An expectation value from energy bounds for a quadratic-plus-quartic potential in three dimensions

(a) A particle in three dimensions has H = −∇² + V with V = r⁴/4 + 9r² (ħ²/2m = 1). E₀ is its lowest energy with angular momentum ℓ = 3. Enclose ⟨r²⟩₀, the average in the eigenstate of energy E₀.
(b) As in (a), with V = r⁴/2 + 9r².
(c) As in (a), with V = 9r⁴ + 9r².

Bounds are rounded outwards (lower ones down, upper ones up). Gaps and percentages come from the rounded numbers as printed.

(a) Writing ψ = r³Yf(r), with Y a spherical harmonic, makes f a radial function in 9 dimensions, with ∇²f = f″ + 8f′/r and weight r⁸.

If H + λO ≥ e, then E₀ + λ⟨O⟩₀ ≥ e. With an upper bound on E₀, each sign of λ bounds ⟨O⟩₀ from one side. Here O = r². Take f = (1 + 3r²/16)φ with φ = e^(−27r²/16), so that f′/φ = −81r³/128 − 3r. Averaging over the normalized φ², ⟨rⁿ⁺²⟩/⟨rⁿ⟩ = 4(n + 9)/27, so ⟨r²⟩ = 4/3, ⟨r⁴⟩ = 176/81, ⟨r⁶⟩ = 9152/2187 and ⟨r⁸⟩ = 183040/19683. Then
  norm = ⟨9r⁴/256 + 3r²/8 + 1⟩ = 11/144 + 1/2 + 1 = 227/144
  kinetic = ⟨6561r⁶/16384 + 243r⁴/64 + 9r²⟩ = 429/256 + 33/4 + 12 = 5613/256
  potential = ⟨9r⁸/1024 + 105r⁶/256 + 29r⁴/8 + 9r²⟩ = 715/8748 + 5005/2916 + 638/81 + 12 = 94805/4374
and E₀ ≤ (5613/256 + 94805/4374)/(227/144) < 27.659. That decimal is used below.

For real W(r), integrating ‖f′ + Wf‖² by parts gives H = A†A + U, with A = d/dr + W and U = V + div W − W², where div W = W′ + 8W/r (it is enough to treat f that vanish near r = 0). As A†A ≥ 0, H ≥ inf U, and a number lies under U if the difference can be written with no negative term.

With λ = 3, V becomes r⁴/4 + 12r². For W = 57r/16,
  div W = 513/16 and W² = 3249r²/256
  U = r⁴/4 − 177r²/256 + 513/16
  U − 379/12 = r⁴/4 − 177r²/256 + 23/48 = (1/4)(r² − 177/128)² + 221/196608 ≥ 0
so H + 3O ≥ 379/12 > 31.583. Hence ⟨O⟩₀ ≥ (379/12 − 27.659)/3 = 11773/9000 > 1.308.

With λ = −3, V becomes r⁴/4 + 6r². For W = 13r/5,
  div W = 117/5 and W² = 169r²/25
  U = r⁴/4 − 19r²/25 + 117/5
  U − 1141/50 = r⁴/4 − 19r²/25 + 29/50 = (1/4)(r² − 38/25)² + 3/1250 ≥ 0
so H − 3O ≥ 1141/50 = 22.82. Hence ⟨O⟩₀ ≤ (1141/50 − 27.659)/(−3) = 1613/1000 = 1.613.

So 1.308 ≤ ⟨r²⟩₀ ≤ 1.613, a gap of 46% of the observable's standard deviation (0.668). Numerically (uncertified) ⟨r²⟩₀ ≈ 1.4323. On the same scale the lower bound misses it by 19%, and the upper by 27%.

(b) Take f = (1 + 3r²/8)φ with φ = e^(−15r²/8), so that f′/φ = −45r³/32 − 3r. Averaging over the normalized φ², ⟨rⁿ⁺²⟩/⟨rⁿ⟩ = 2(n + 9)/15, so ⟨r²⟩ = 6/5, ⟨r⁴⟩ = 44/25, ⟨r⁶⟩ = 1144/375 and ⟨r⁸⟩ = 2288/375. Then
  norm = ⟨9r⁴/64 + 3r²/4 + 1⟩ = 99/400 + 9/10 + 1 = 859/400
  kinetic = ⟨2025r⁶/1024 + 135r⁴/16 + 9r²⟩ = 3861/640 + 297/20 + 54/5 = 20277/640
  potential = ⟨9r⁸/128 + 105r⁶/64 + 29r⁴/4 + 9r²⟩ = 429/1000 + 1001/200 + 319/25 + 54/5 = 14497/500
and E₀ ≤ (20277/640 + 14497/500)/(859/400) < 28.255. That decimal is used below.

With λ = 3, V becomes r⁴/2 + 12r². For W = 11r/3,
  div W = 33 and W² = 121r²/9
  U = r⁴/2 − 13r²/9 + 33
  U − 5177/162 = r⁴/2 − 13r²/9 + 169/162 = (1/2)(r² − 13/9)² ≥ 0
so H + 3O ≥ 5177/162 > 31.956. Hence ⟨O⟩₀ ≥ (5177/162 − 28.255)/3 = 59969/48600 > 1.233.

With λ = −3, V becomes r⁴/2 + 6r². For W = r²/10 + 53r/20,
  div W = r + 477/20 and W² = r⁴/100 + 53r³/100 + 2809r²/400
  U = 49r⁴/100 − 53r³/100 − 409r²/400 + r + 477/20
  U − 709/30 = (r − 4/3)²(49r²/100 + 233r/300 + 21/400) + (1/8)(r − 26/27)² + 541/72900 ≥ 0
so H − 3O ≥ 709/30 > 23.633. Hence ⟨O⟩₀ ≤ (709/30 − 28.255)/(−3) = 2773/1800 < 1.541.

So 1.233 ≤ ⟨r²⟩₀ ≤ 1.541, a gap of 48% of the observable's standard deviation (0.638). Numerically (uncertified) ⟨r²⟩₀ ≈ 1.3776. On the same scale the lower bound misses it by 23%, and the upper by 26%.

(c) Take f = (1 + 5r²/3)φ with φ = e^(−13r²/4), so that f′/φ = −65r³/6 − 19r/6. Averaging over the normalized φ², ⟨rⁿ⁺²⟩/⟨rⁿ⟩ = (n + 9)/13, so ⟨r²⟩ = 9/13, ⟨r⁴⟩ = 99/169, ⟨r⁶⟩ = 99/169 and ⟨r⁸⟩ = 1485/2197. Then
  norm = ⟨25r⁴/9 + 10r²/3 + 1⟩ = 275/169 + 30/13 + 1 = 834/169
  kinetic = ⟨4225r⁶/36 + 1235r⁴/18 + 361r²/36⟩ = 275/4 + 1045/26 + 361/52 = 3013/26
  potential = ⟨25r⁸ + 55r⁶ + 39r⁴ + 9r²⟩ = 37125/2197 + 5445/169 + 297/13 + 81/13 = 171792/2197
and E₀ ≤ (3013/26 + 171792/2197)/(834/169) < 39.33. That decimal is used below.

With λ = 6, V becomes 9r⁴ + 15r². For W = 4r²/5 + 49r/10,
  div W = 8r + 441/10 and W² = 16r⁴/25 + 196r³/25 + 2401r²/100
  U = 209r⁴/25 − 196r³/25 − 901r²/100 + 8r + 441/10
  U − 218/5 = (r − 1)²(209r²/25 + 222r/25 + 7/50) + (1/4)(r − 6/5)² ≥ 0
so H + 6O ≥ 218/5 = 43.6. Hence ⟨O⟩₀ ≥ (218/5 − 39.33)/6 = 427/600 > 0.711.

With λ = −6, V becomes 9r⁴ + 3r². For W = 47r²/16 + 29/16,
  div W = 235r/8 + 29/(2r) and W² = 2209r⁴/256 + 1363r²/128 + 841/256
  U = 95r⁴/256 − 979r²/128 + 235r/8 − 841/256 + 29/(2r)
  r(U − 133/4) = 95r⁵/256 − 979r³/128 + 235r²/8 − 9353r/256 + 29/2 = (r − 1)²[(r − 2)²(95r/256 + 285/128) + 227r/256 + 51/32] + (81/16)(r − 8/9)² ≥ 0
so H − 6O ≥ 133/4 = 33.25. Hence ⟨O⟩₀ ≤ (133/4 − 39.33)/(−6) = 76/75 < 1.014.

So 0.711 ≤ ⟨r²⟩₀ ≤ 1.014, a gap of 80% of the observable's standard deviation (0.379). Numerically (uncertified) ⟨r²⟩₀ ≈ 0.8600. On the same scale the lower bound misses it by 39%, and the upper by 41%.